41 particles with the Coulomb repulsion 1/r in a periodic 2D cell

41 identical classical particles lie in a periodic cell of area 41, which is a 60° rhombus. They and their images interact by v(r) = 1/r, in a uniform neutralizing background. Enclose e₀, the least value of the energy per particle e.

Bounds, including those on the frustration, are rounded outwards (lower ones down, upper ones up) after allowing for numerical error, which can move even a round value. Gaps come from the printed bounds.

The edges are 6.881, 6.881, and the wave exp(2πik·x) with indices (n₁ n₂) has k² = q/35.507, where q = n₁² + n₂² − n₁n₂. Take Ewald's split v = s + w with s = erfc(√π r)/r, and let a hat denote the Fourier transform. Then e = b + ½ Σ s(r) + ½ Σ m ŵ(k). The first sum is over a particle's partners and images, averaged over particles, and the second over k ≠ 0, with m = |Σ exp(2πik·x)|²/1681. The constant is b = [−ŝ(0) − w(0)]/2 = −2. Both sums are nonnegative, so e₀ ≥ −2.0001.

A Bravais lattice fits if its reciprocal basis has integer indices with determinant ±41. The best found are:
basis | q | first three r (partners) | ½ Σ s | ½ Σ m ŵ | e, at most
(4 7) (7 2) | 37, 39 | 1.021 (2), 1.048 (2), 1.175 (2) | 0.021274 | 0.021274 | −1.95745
(1 6) (7 1) | 31, 43 | 0.934 (2), 1.1 (2), 1.267 (2) | 0.02702 | 0.02702 | −1.9459
(1 5) (9 4) | 21, 61 | 0.769 (2), 1.311 (2), 1.434 (2) | 0.0712 | 0.0712 | −1.857
(3 −2) (7 9) | 19, 67 | 0.732 (2), 1.374 (2), 1.463 (2) | 0.092 | 0.092 | −1.816
None of 304 numerical descents beats the first.

Following Delsarte and Yudin, move a function g(x) = Σ g_k cos(2πk·x)/41 from the first sum to the second. Both stay nonnegative if g lies below s summed over images and g_k ≥ −ŵ(k), and the bound rises by [g₀ − g(0)]/2. Linear programs find g, and Taylor bounds on boxes prove the inequality. Gaps are relative to the 0.0426 between b and the upper bound. Unused waves have g_k = 0, so their ½ Σ m ŵ is dropped, which is listed for the best trial on the same scale. The relaxed (dual) optimum can give an unused wave an impossible m ≤ −0.002, and the first with k² < 5.5 is named.
q up to | waves | lower bound | gap | dropped | violated | seconds
9 | 36 | −1.9975 | 94% | 50% | m(4 2) = −0.25 | 0.2
21 | 84 | −1.9841 | 63% | 50% | m(5 5) = −0.35 | 0.1
39 | 150 | −1.9768 | 45% | 6.5% | m(7 7) = −0.091 | 0.3
79 | 294 | −1.96044 | 7.0% | under 0.1% | m(9 9) = −0.036 | 0.3
117 | 432 | −1.96011 | 6.2% | under 0.1% | m(12 10) = −0.015 | 0.5
175 | 648 | −1.96009 | 6.2% | under 0.1% | m(15 11) = −0.032 | 0.6
So −1.96009 ≤ e₀ ≤ −1.95745.

Some waves of the best certificate, with m averaged over those related by symmetry (uncertified; 0 means zero within the solvers' tolerance):
indices | number | q | k | ŵ | ŵ + g_k | m, relaxed | m, trial
(1 1) | 6 | 1 | 0.168 | 4.02 | 4.05 | 0 | 0
(2 1) | 6 | 3 | 0.291 | 1.60 | 1.62 | 0 | 0
(2 2) | 6 | 4 | 0.336 | 1.19 | 1.20 | 0 | 0
(4 4) | 6 | 16 | 0.671 | 0.138 | 0.115 | 0 | 0
(5 3) | 12 | 19 | 0.732 | 0.0912 | 0.0683 | 0 | 0
(5 4) | 12 | 21 | 0.769 | 0.0701 | 0.0468 | 0 | 0
(5 5) | 6 | 25 | 0.839 | 0.0422 | 0.0206 | 0 | 0
(6 3) | 6 | 27 | 0.872 | 0.0331 | 0.0144 | 0 | 0
(6 4) | 12 | 28 | 0.888 | 0.0293 | 0.0113 | 0 | 0
(6 5) | 12 | 31 | 0.934 | 0.0205 | 0.00461 | 0 | 0
(6 6) | 6 | 36 | 1.007 | 0.0115 | 0.00029 | 0 | 0
(7 4) | 12 | 37 | 1.021 | 0.0103 | 0.00025 | 0 | 0.17
(7 5) | 12 | 39 | 1.048 | 0.00822 | 0 | 0.24 | 0.17
(7 6) | 12 | 43 | 1.100 | 0.00528 | 0 | 0.24 | 0
(8 4) | 6 | 48 | 1.163 | 0.00306 | 0 | 0.036 | 0
(7 7) | 6 | 49 | 1.175 | 0.00275 | 0.00099 | 0 | 0
(8 5) | 12 | 49 | 1.175 | 0.00275 | 0.00034 | 0 | 0.17
(8 6) | 12 | 52 | 1.210 | 0.00200 | 0.00098 | 0 | 0
(8 7) | 12 | 57 | 1.267 | 0.00118 | 0.0020 | 0 | 0
(9 5) | 12 | 61 | 1.311 | 0.000777 | 0.0010 | 0 | 0
Over all waves, and from unrounded values, the trial's ½ Σ (ŵ + g_k) m is 36% of the gap, with 13% from (8 5), and its pairs' s − g is the rest.

The infinite triangular crystal has e = −1.960516. This cell provably frustrates it, by between 0.00042 and 0.0031 per particle.